A quantum dot of 13 unit cubes in two layers

Layer 1:
· · A ·
B C D ·
E F G ·
· H I ·

Layer 2:
· · · ·
· · · ·
J K L M
· · · ·

Layers are stacked along z, with x to the right and y up the page. Bound the lowest eigenvalue λ of the continuum −∇² in the union of A to M, with ψ = 0 on its surface. Is the seven-point finite-difference eigenvalue a bound here?

Bounds are rounded outwards (lower ones down, upper ones up). Gaps come from the printed bounds.

Enlarging the dot lowers λ, so the enclosing 4×4×2 box gives λ ≥ π²(1/16 + 1/16 + 1/4) ≥ 3.701. The ball of the same volume 13, with a radius just under 1.4587, lies lower too (Faber–Krahn), so λ ≥ π²/1.4587² ≥ 4.638. Along a wall-to-wall chord of length ℓ, the kinetic energy is at least π²/ℓ² per unit probability. Summed over the axis-parallel chords through a point, 1/ℓ² is 1/16 + 1/9 + 1/4 = 61/144 in G; 1/9 + 1/9 + 1/4 = 17/36 in F; 1/9 + 1/4 + 1/4 = 11/18 in E; 1/16 + 1/9 + 1 = 169/144 in D; 1/9 + 1/9 + 1 = 11/9 in C; 1/16 + 1/4 + 1 = 21/16 in I, J, K and L; and no less in A, B, H and M. So λ ≥ 61π²/144 ≥ 4.180.

A plane section, which costs at least its own lowest level (certified separately), can replace two of the chords. Each cube then pays for its section and for the chord normal to it.

normal | sections and their lower bounds | a cheapest cube | λ ≥
x | ADGIL 8.03; CFHK 8.10; BEJ 9.58; M 19.73 | L: 8.03 + π²/16 | 8.64
y | EFGJKLM 3.49; BCD 10.96; HI 12.33; A 19.73 | G: 3.49 + π²/16 | 4.10
z | ABCDEFGHI 2.67; JKLM 10.48 | E: 2.67 + π²/4 | 5.13

The inscribed 3×2×1 box BCDEFG gives λ ≤ 49π²/36 ≤ 13.44. A better trial state mixes the normalized ground states of four boxes, each extended by zero: u₁ on BCDEFG (3×2×1, level 13.44), u₂ on CDFGHI (2×3×1, level 13.44), u₃ on EFGJKL (3×1×2, level 13.44) and u₄ on JKLM (4×1×1, level 20.36). Where they overlap, (∫uᵢuⱼ, ∫∇uᵢ·∇uⱼ) is (0.656, 7.92) for u₁u₂; (0.360, 2.18) for u₁u₃; (0.348, 1.63) for u₂u₃; (0.535, 6.92) for u₃u₄. These are rounded to the safe side, and ψ = 5u₁ + 7u₂ + 10u₃ − u₄ has ∫ψ² ≥ 294.94 and ∫|∇ψ|² ≤ 3221.12, so λ ≤ 10.93.

Hersch's method gives each shared face its own number p, and adds p∫ψ² over that face to the energy on one side and −p∫ψ² on the other, which changes nothing in total. Each cube then separates into intervals with these Robin coefficients at their ends (∞ at walls), and λ is at least the lowest cube's level. The table gives each interval's two coefficients and its ground state, with rounded constants and coordinates measured within the cube, and adds up the exact levels, each rounded down.

cube | x ends: ground state | y | z | level ≥
A | (∞, ∞): sin(πx) | (−3.3, ∞): sinh(3.29(1−y)) | (∞, ∞): sin(πz) | 9.86 − 10.83 + 9.86 = 8.89
B | (∞, −0.6): sin(1.05x) | (−1.6, ∞): sinh(1.43(1−y)) | (∞, ∞): sin(πz) | 1.10 − 2.04 + 9.86 = 8.92
C | (0.6, 0.3): cos(0.905x − 0.59) | (−1.5, ∞): sinh(1.29(1−y)) | (∞, ∞): sin(πz) | 0.81 − 1.66 + 9.86 = 9.01
D | (−0.3, ∞): sin(1.35(1−x)) | (−1.7, 3.3): sinh(1.66(1−y) + 0.55) | (∞, ∞): sin(πz) | 1.82 − 2.76 + 9.86 = 8.92
E | (∞, −1.2): sinh(0.790x) | (∞, 1.6): sin(2.20y) | (∞, 1.4): sin(2.15z) | −0.63 + 4.83 + 4.61 = 8.81
F | (1.2, 0.4): cos(1.14x − 0.81) | (2.1, 1.5): cos(1.65y − 0.91) | (∞, 1.6): sin(2.20z) | 1.31 + 2.70 + 4.83 = 8.84
G | (−0.4, ∞): sin(1.26(1−x)) | (1.6, 1.7): cos(1.60y − 0.79) | (∞, 1.5): sin(2.17z) | 1.59 + 2.56 + 4.72 = 8.87
H | (∞, 0.5): sin(1.84x) | (∞, −2.1): sinh(2.03y) | (∞, ∞): sin(πz) | 3.37 − 4.12 + 9.86 = 9.11
I | (−0.5, ∞): sin(1.17(1−x)) | (∞, −1.6): sinh(1.43y) | (∞, ∞): sin(πz) | 1.35 − 2.04 + 9.86 = 9.17
J | (∞, −0.9): sin(0.542x) | (∞, ∞): sin(πy) | (−1.4, ∞): sinh(1.14(1−z)) | 0.29 + 9.86 − 1.31 = 8.84
K | (0.9, 0.4): cos(1.06x − 0.70) | (∞, ∞): sin(πy) | (−1.6, ∞): sinh(1.43(1−z)) | 1.12 + 9.86 − 2.04 = 8.94
L | (−0.4, 3.3): sin(0.884(1−x) + 0.26) | (∞, ∞): sin(πy) | (−1.5, ∞): sinh(1.29(1−z)) | 0.78 + 9.86 − 1.66 = 8.98
M | (−3.3, ∞): sinh(3.29(1−x)) | (∞, ∞): sin(πy) | (∞, ∞): sin(πz) | −10.83 + 9.86 + 9.86 = 8.89

Hence λ ≥ 8.81, set by E, which beats the planes' 8.64. Subdividing tightens this. Each row below uses the optimal p on its grid for the lower bound, and Rayleigh–Ritz with piecewise triquadratic functions for the upper one. Graded parts grow as 1:3:5 from both ends.

parts per side | numbers p | functions | lower | upper | gap/upper | time
1 | 17 | 35 | 8.91 | 9.96 | 11% | 10 ms
2 equal | 224 | 519 | 9.07 | 9.80 | 7.4% | 40 ms
4 equal | 2144 | 5327 | 9.35 | 9.72 | 3.8% | 0.4 s
4 graded | 2144 | 5327 | 9.45 | 9.70 | 2.6% | 0.5 s
6 graded | 7632 | 19415 | 9.55 | 9.68 | 1.3% | 4.4 s

On a box, the seven-point Laplacian always underestimates λ. On this region it gives, in floating point:

spacing | inner points | eigenvalue | verdict
1/2 | 35 | 9.51 | too low
1/3 | 182 | 9.80 | too high
1/4 | 519 | 9.84 | too high
1/6 | 2075 | 9.81 | too high
1/8 | 5327 | 9.78 | too high

It errs on both sides, so it is no bound of either kind.